Ising chain, with J₁, J₃, J₄, K, L and h

An infinite chain has spins σ = ±1. The energy is the sum over i of w = J₁σᵢ₋₁σᵢ + J₃σᵢ₋₃σᵢ + J₄σᵢ₋₄σᵢ + Kσᵢ₋₂σᵢ₋₁σᵢ + Lσᵢ₋₄σᵢ₋₃σᵢ₋₁σᵢ − hσᵢ. Bound the least energy per site, E₀, over all sequences, for (J₁, J₃, J₄, K, L, h) = (−2, 1, 2, 2, −1, 3) and (−1, 3, 2, −2, 2, 9).

A sequence is a walk v → v′ on 16 states, the last four symbols, and w(x) is the cost of appending x. For any function u, u(v′) − u(v) telescopes, so E₀ ≥ min [w + u(v′) − u(v)] over all steps. Any cycle's mean cost is an upper bound, and the best u reaches the minimum mean cycle.

For (−2, 1, 2, 2, −1, 3), no step is cheaper than appending + to −−−+, so E₀ ≥ −2 − 1 − 2 − 2 − 1 − 3 = −11. Howard's policy iteration chooses one step p from each state, at first the cheapest. It keeps the best cycle, reroutes the states that miss it, and solves u(v) = w − (cycle mean) + u(v′) along p. The next round takes the steps of least w + u(v′). The table gives each round's p, after rerouting, and its u.

v | w(+) | w(−) | p₁ | u₁ | p₂ | u₂ | p₃ | u₃ | p₄ | u₄
++++ | −1 | 1 | + | 0 | − | 30/7 | − | 0 | − | 0
+++− | 1 | −1 | − | −22 | − | 0 | − | −32/7 | − | −32/7
++−+ | −5 | 5 | + | −6 | + | 60/7 | + | 12/7 | + | 12/7
++−− | 5 | −5 | − | −22 | − | −16/7 | − | −50/7 | − | −50/7
+−++ | −1 | 1 | + | −2 | − | 72/7 | + | 22/7 | + | 22/7
+−+− | −3 | 3 | + | −10 | + | 48/7 | + | 2/7 | + | 2/7
+−−+ | −5 | 5 | + | −12 | + | 6/7 | + | −30/7 | + | −30/7
+−−− | 1 | −1 | − | −18 | − | −4/7 | + | −40/7 | + | −40/7
−+++ | −3 | 3 | + | −2 | − | 44/7 | + | 4/7 | + | 4/7
−++− | −5 | 5 | + | −10 | − | 6 | − | 10/7 | + | 2/7
−+−+ | −7 | 7 | + | −8 | + | 46/7 | + | −2/7 | + | −2/7
−+−− | −1 | 1 | + | −12 | − | 26/7 | + | −12/7 | + | −12/7
−−++ | −7 | 7 | + | −8 | + | 18/7 | + | −20/7 | + | −20/7
−−+− | −5 | 5 | + | −12 | + | 34/7 | + | −12/7 | + | −12/7
−−−+ | −11 | 11 | + | −18 | + | −36/7 | + | −72/7 | + | −72/7
−−−− | −1 | 1 | + | −18 | + | −20/7 | + | −54/7 | + | −54/7

Gaps are relative to the full range of the energy per site, from the minimum to the maximum mean cycle, 113/14.
Round 1: repeating (+) gives E₀ ≤ −1. The worst step, ++++ → +++−, gives E₀ ≥ 1 − 22 = −21, a gap of 248%.
Round 2: repeating (−−−+++−) gives E₀ ≤ −23/7. A worst step, +−++ → −+++, gives E₀ ≥ −1 + 44/7 − 72/7 = −5, a gap of 21%.
Round 3: repeating (−−−++++) gives E₀ ≤ −25/7. The worst step, −++− → ++−+, gives E₀ ≥ −5 + 12/7 − 10/7 = −33/7, a gap of 14%.
Round 4: repeating (−−−++++) gives E₀ ≤ −25/7. Take u = u₄. Then no excess Δ = w + u(v′) − u(v) + 25/7 is negative:

v | u | Δ(+) | Δ(−)
++++ | 0 | 18/7 | 0
+++− | −32/7 | 76/7 | 0
++−+ | 12/7 | 0 | 50/7
++−− | −50/7 | 80/7 | 0
+−++ | 22/7 | 0 | 12/7
+−+− | 2/7 | 0 | 32/7
+−−+ | −30/7 | 0 | 78/7
+−−− | −40/7 | 0 | 4/7
−+++ | 4/7 | 0 | 10/7
−++− | 2/7 | 0 | 8/7
−+−+ | −2/7 | 0 | 78/7
−+−− | −12/7 | 0 | 4/7
−−++ | −20/7 | 0 | 96/7
−−+− | −12/7 | 0 | 60/7
−−−+ | −72/7 | 0 | 162/7
−−−− | −54/7 | 0 | 32/7

Δ vanishes along +−−− → −−−+ → −−++ → −+++ → ++++ → +++− → ++−− → +−−−, which repeats (++++−−−), so E₀ = (3J₁ − 5J₃ − 5J₄ + K + 3L − h)/7 = −25/7. No other cycle ties. A cheapest fault, …(++++−−−) −++++−−− (++++−−−)…, pays 4/7 on +−−− → −−−−. Now vary L alone. As E₀ is concave, certificates at the crossings and limits (not shown) prove the whole table.

a ground state | E₀ | range
(+++−−−) | (3L − 7)/3 | L ≤ −17/12
(++++−−−) | (3L − 22)/7 | −17/12 ≤ L ≤ −5/6
(++++−−−−) | −7/2 | −5/6 ≤ L ≤ 5/2
(++++−+−) | (−12 − 5L)/7 | 5/2 ≤ L ≤ 11/3
(++++−+−−−−+−) | (−2 − 3L)/3 | L ≥ 11/3

For (−1, 3, 2, −2, 2, 9), no step is cheaper than appending + to −−−−, so E₀ ≥ 1 − 3 − 2 − 2 − 2 − 9 = −17.

v | w(+) | w(−) | p₁ | u₁ | p₂ | u₂ | p₃ | u₃
++++ | −5 | 5 | + | 0 | − | 0 | − | 0
+++− | −3 | 3 | + | −12 | − | −34/3 | − | −34/3
++−+ | −1 | 1 | + | −14 | − | −28/3 | + | −10
++−− | −7 | 7 | + | −26 | + | −62/3 | + | −62/3
+−++ | −15 | 15 | + | −18 | + | −46/3 | + | −46/3
+−+− | −5 | 5 | + | −22 | + | −50/3 | + | −50/3
+−−+ | −11 | 11 | + | −24 | + | −20 | + | −20
+−−− | −9 | 9 | + | −28 | + | −68/3 | + | −68/3
−+++ | −13 | 13 | + | −8 | + | −20/3 | + | −20/3
−++− | −3 | 3 | + | −12 | − | −34/3 | − | −34/3
−+−+ | −9 | 9 | + | −22 | + | −18 | + | −18
−+−− | −7 | 7 | + | −26 | + | −62/3 | + | −62/3
−−++ | −15 | 15 | + | −18 | + | −46/3 | + | −46/3
−−+− | −13 | 13 | + | −30 | + | −74/3 | + | −74/3
−−−+ | −11 | 11 | + | −24 | + | −20 | + | −20
−−−− | −17 | 17 | + | −36 | + | −92/3 | + | −92/3

Gaps are relative to the full range, 70/3.
Round 1: repeating (+) gives E₀ ≤ −5. A worst step, +++− → ++−−, gives E₀ ≥ 3 − 26 + 12 = −11, a gap of 26%.
Round 2: repeating (−−++++) gives E₀ ≤ −19/3. The worst step, ++−+ → +−++, gives E₀ ≥ −1 − 46/3 + 28/3 = −7, a gap of 2.9%.
Round 3: repeating (−−++++) gives E₀ ≤ −19/3. Take u = u₃. Then no excess Δ = w + u(v′) − u(v) + 19/3 is negative:

v | u | Δ(+) | Δ(−)
++++ | 0 | 4/3 | 0
+++− | −34/3 | 14/3 | 0
++−+ | −10 | 0 | 2/3
++−− | −62/3 | 0 | 34/3
+−++ | −46/3 | 0 | 76/3
+−+− | −50/3 | 0 | 22/3
+−−+ | −20 | 0 | 38/3
+−−− | −68/3 | 0 | 22/3
−+++ | −20/3 | 0 | 44/3
−++− | −34/3 | 14/3 | 0
−+−+ | −18 | 0 | 50/3
−+−− | −62/3 | 0 | 34/3
−−++ | −46/3 | 0 | 76/3
−−+− | −74/3 | 0 | 70/3
−−−+ | −20 | 0 | 38/3
−−−− | −92/3 | 0 | 70/3

Δ vanishes along ++−− → +−−+ → −−++ → −+++ → ++++ → +++− → ++−−, which repeats (++++−−), so E₀ = (J₁ − J₃ − J₄ + K − L − h)/3 = −19/3. No other cycle ties. A cheapest fault, …(++++−−) +++++−− (++++−−)…, pays 4/3 on ++++ → ++++. Now vary K alone.

a ground state | E₀ | range
(+) | K − 3 | K ≤ −4
(++++−−) | (K − 17)/3 | −4 ≤ K ≤ −2/5
(++++−+−) | (−41 − K)/7 | −2/5 ≤ K ≤ 1
(++++−) | (−29 − K)/5 | 1 ≤ K ≤ 28/3
(++−) | (5 − 3K)/3 | K ≥ 28/3